Heat-bath dynamics of sequences of 4 letters with forbidden neighbours

Each site of an infinite chain holds one of a, b, c, d. There may be no string bd, cd, db or dc. A configuration's weight has a factor 2 for each c. At rate 1 each site is redrawn given all the others. Bound the generator's gap Δ in equilibrium.

All bounds are rounded outwards (lower ones down, upper ones up). The percentage width comes from the printed bounds, as does the percentage after “at least”, which is rounded down.

Minus the generator is H = Σhᵢ, with projectors hᵢ = 1 − (conditional average over site i). In each context, with a dot for that site, the odds of a:b:c:d are
1:1:2:1 in a·a
1:1:2:0 in a·b a·c b·a b·b b·c c·a c·b c·c
1:0:0:1 in a·d d·a d·d
Elsewhere its value is forced.
The moves connect all fillings of 2 or more sites, so only constants are invariant.

Path coupling gives Δ ≥ κ if a one-site difference between two copies always heals faster, by κ, than it spreads. The same update rule extends to forbidden configurations, so the copies may pass through those. The difference heals at rate 1, and spreads at the total variation by which it shifts a neighbour's law. When the site beyond is a, b, c, d, that is:
difference | either side | worst total
a/b | 1/5, 0, 0, 1/2 | 1
a/c | 1/5, 0, 0, 1/2 | 1
a/d | 3/5, 3/4, 3/4, 0 | 3/2
b/c | 0, 0, 0, 0 | 0
b/d | 3/4, 3/4, 3/4, 1/2 | 3/2
c/d | 3/4, 3/4, 3/4, 1/2 | 3/2
So κ = 1 − 3/2 = −1/2, which fails.

On 2 free sites (in parentheses) between fixed ones, the slowest blocks of H are
a(12 fillings, from aa)a: characteristic polynomial x(x − 1)²(x − 2)⁵(40x² − 62x + 19)(40x² − 98x + 55), eigenvalues 0, (31 − √201)/40, (49 − √201)/40, 1 (×2), (31 + √201)/40, …
a(10 fillings, from aa)b (and 3 more with this spectrum): characteristic polynomial x(x − 1)³(x − 2)⁴(20x² − 40x + 17), eigenvalues 0, (10 − √15)/10, 1 (×3), (10 + √15)/10, 2 (×4)
a(aa,ad,ba,ca,da,dd)d (and 1 more with this spectrum): [[13,−5,−2,−4,−2,0], [−5,10,0,0,0,−5], [−2,0,8,−4,−2,0], [−2,0,−2,6,−2,0], [−2,0,−2,−4,13,−5], [0,−5,0,0,−5,10]]/10, characteristic polynomial x(x − 1)²(x − 2)(10x² − 20x + 7), eigenvalues 0, (10 − √30)/10, 1 (×2), (10 + √30)/10, 2
b(aa,ad,ba,ca)d (and 3 more with this spectrum): [[5,−2,−1,−2], [−2,2,0,0], [−1,0,3,−2], [−1,0,−1,2]]/4, characteristic polynomial x(x − 1)(8x² − 16x + 5), eigenvalues 0, (4 − √6)/4, 1, (4 + √6)/4

A short certificate, checked exactly, is M = 0.5{h₁,h₂} + 0.5{h₂,h₃} + {h₁,h₃} + ΣᵢΣ_P aᵢ(P) Pᵢ ≥ 0, where h = ΣP, with one projector P for each context:
context | a₁, a₂, a₃ | 1 − Σa
a·a | 0.24, 0.38, 0.24 | 0.14
a·b | 0.14, 0.6, 0.12 | 0.14
a·c | 0.14, 0.61, 0.11 | 0.14
a·d | 0.05, 0.42, 0.39 | 0.14
b·a | 0.1, 0.6, 0.16 | 0.14
b·b, c·b | 0.25, 0.4, 0.21 | 0.14
b·c | 0.23, 0.4, 0.23 | 0.14
c·a | 0.1, 0.61, 0.15 | 0.14
c·c | 0.23, 0.41, 0.22 | 0.14
d·a | 0.4, 0.42, 0.04 | 0.14
d·d | 0.1, 0.66, 0.1 | 0.14
The anticommutators have total weight 1 at each distance up to 2, as in H², and farther terms commute and have products ≥ 0. So the translates of M add up to at most H² − 0.14H, and Δ ≥ 0.14.

The transfer matrix on a, b, c, d is [[1,1,2,1], [1,1,2,0], [1,1,2,0], [1,0,0,1]]. From x(x³ − 5x² + 3x + 3) = 0 its top eigenvalue is 4.086, with left vector (1, 0.9207, 1.841, 0.3240) and right (1, 0.9207, 0.9207, 0.3240). Unrounded, these give P(aa) = 0.0671, P(ab) = 0.0618, P(ac) = 0.124, P(ad) = 0.0217, P(ba) = 0.0618, P(bb) = 0.0569, P(bc) = 0.114, P(ca) = 0.124, P(cb) = 0.114, P(cc) = 0.227, P(da) = 0.0217, P(dd) = 0.00704, which add up to 1 before rounding.

Upper bounds. A test function Σₓe^(ikx)uₓ gives Δ ≤ f/S, its Dirichlet form over its variance, per site. Below, [w] is 1 where the string w occurs and 0 elsewhere. For u = [d] at k = 0, f sums probability × rate × |change|² over one direction of each move that contributes: a(d→a)a 0.01642 × 1/5 × 1; a(d→a)d 0.005320 × 1/2 × 1; a(d→b)a 0.01642 × 1/5 × 1; a(d→c)a 0.01642 × 2/5 × 1; d(d→a) 0.007044 × 1/2 × 1. S is the Fourier sum of the covariances at all distances, and both come from unrounded values. The best few distinct bounds from each length of string, with k the best multiple of π/2 or π/3 for each u:
u | mean | covariance at distance 0, 1, … | k | S | f | Δ ≤
[d] | 0.0288 | 0.0280, 0.00622, 0.00262 | 0 | 0.04828 | 0.01932 | 0.401
[a] − [d] | 0.245 | 0.243, −0.0295, 0.00407 | π | 0.3109 | 0.2195 | 0.707
[b] − [d] | 0.204 | 0.220, 0.0225, 0.00787 | 0 | 0.289 | 0.201 | 0.696
[c] − [d] | 0.436 | 0.303, 0.0445, 0.0165 | 0 | 0.4427 | 0.2681 | 0.606
[ad] | 0.0217 | 0.0213, −0.000473, 0.000829 | 0 | 0.02253 | 0.01400 | 0.622
[dd] | 0.00704 | 0.00699, 0.00167, 0.000372 | 0 | 0.01156 | 0.008767 | 0.759
Optimizing u on 2, 3, 4, 5 sites (8, 26, 82, 260 parameters, 0.5 s) gives Δ ≤ 0.331, 0.303, 0.300, 0.300 at k = 0.

Lower bounds. Let εₘ be the least nonzero level of m consecutive terms with the worst fixed boundary. Terms more than 1 apart commute, so their products are ≥ 0, and ‖h‖ ≤ 1. Squaring the block and adding its translates, as Knabe did, then gives Δ ≥ (mεₘ − 1)/(m − 1). Gosset and Mozgunov's weights j(m + 1 − j) on the terms give (35/32)(ε₅ − 1/7) at m = 5. More flexibly, a semidefinite program makes Σᵢⱼhᵢhⱼ/(m − |i − j|) − γΣhᵢ/m + Y⊗1 − 1⊗Y ≥ 0 on the block, where Y acts on the excited states of m − 1 terms, within each class of strings that they connect. Over all translates Y cancels and only distant products are missing, so H² ≥ γH and Δ ≥ γ.
m | largest matrix | εₘ ≥ | that boundary | Knabe | Gosset–Mozgunov | unknowns in Y | γ | seconds
2 | 12 | 0.3876 | b…d | none | none | 33 | fails (≈ −0.18) | 0.04
3 | 38 | 0.3066 | a…d | none | 0.00916 | 450 | 0.193 | 0.3
4 | 120 | 0.2627 | d…d | 0.0169 | 0.0746 | 4914 | 0.264 | 29
5 | 380 | 0.2461 | d…d | 0.0576 | 0.112 | – | not run | 0.5

What mattered at m = 3. Each version of that inequality is limited by a worst block state (uncertified), whose products at distance 0, 1, … add up to about the best γ, in units of its energy. With Y = 0 it has 24, 52, 24% of its energy on successive terms (averaged over degenerate states), whereas Y forces equal shares.
version | % of its energy in the leading contexts | products by distance | γ
Y = 0 | a·a: 40, a·d: 13, d·a: 13, a·c: 9, the rest: 25 | 1.000, −1.047, 0.035 | none
no products beyond distance 1 | a·a: 56, d·d: 12, a·d: 12, d·a: 12, the rest: 8 | 1.000, −1.049 | none
full | a·a: 49, a·d: 11, d·a: 11, d·d: 7, the rest: 22 | 1.000, −0.847, 0.040 | 0.193

So 0.264 ≤ Δ ≤ 0.300, a width of 12% of the upper bound. The level ε₅ ≤ 0.2462, with 9, 25, 32, 25, 9% of its energy on successive terms, lies at least 6.7% below Δ: the ends put it inside the bulk gap.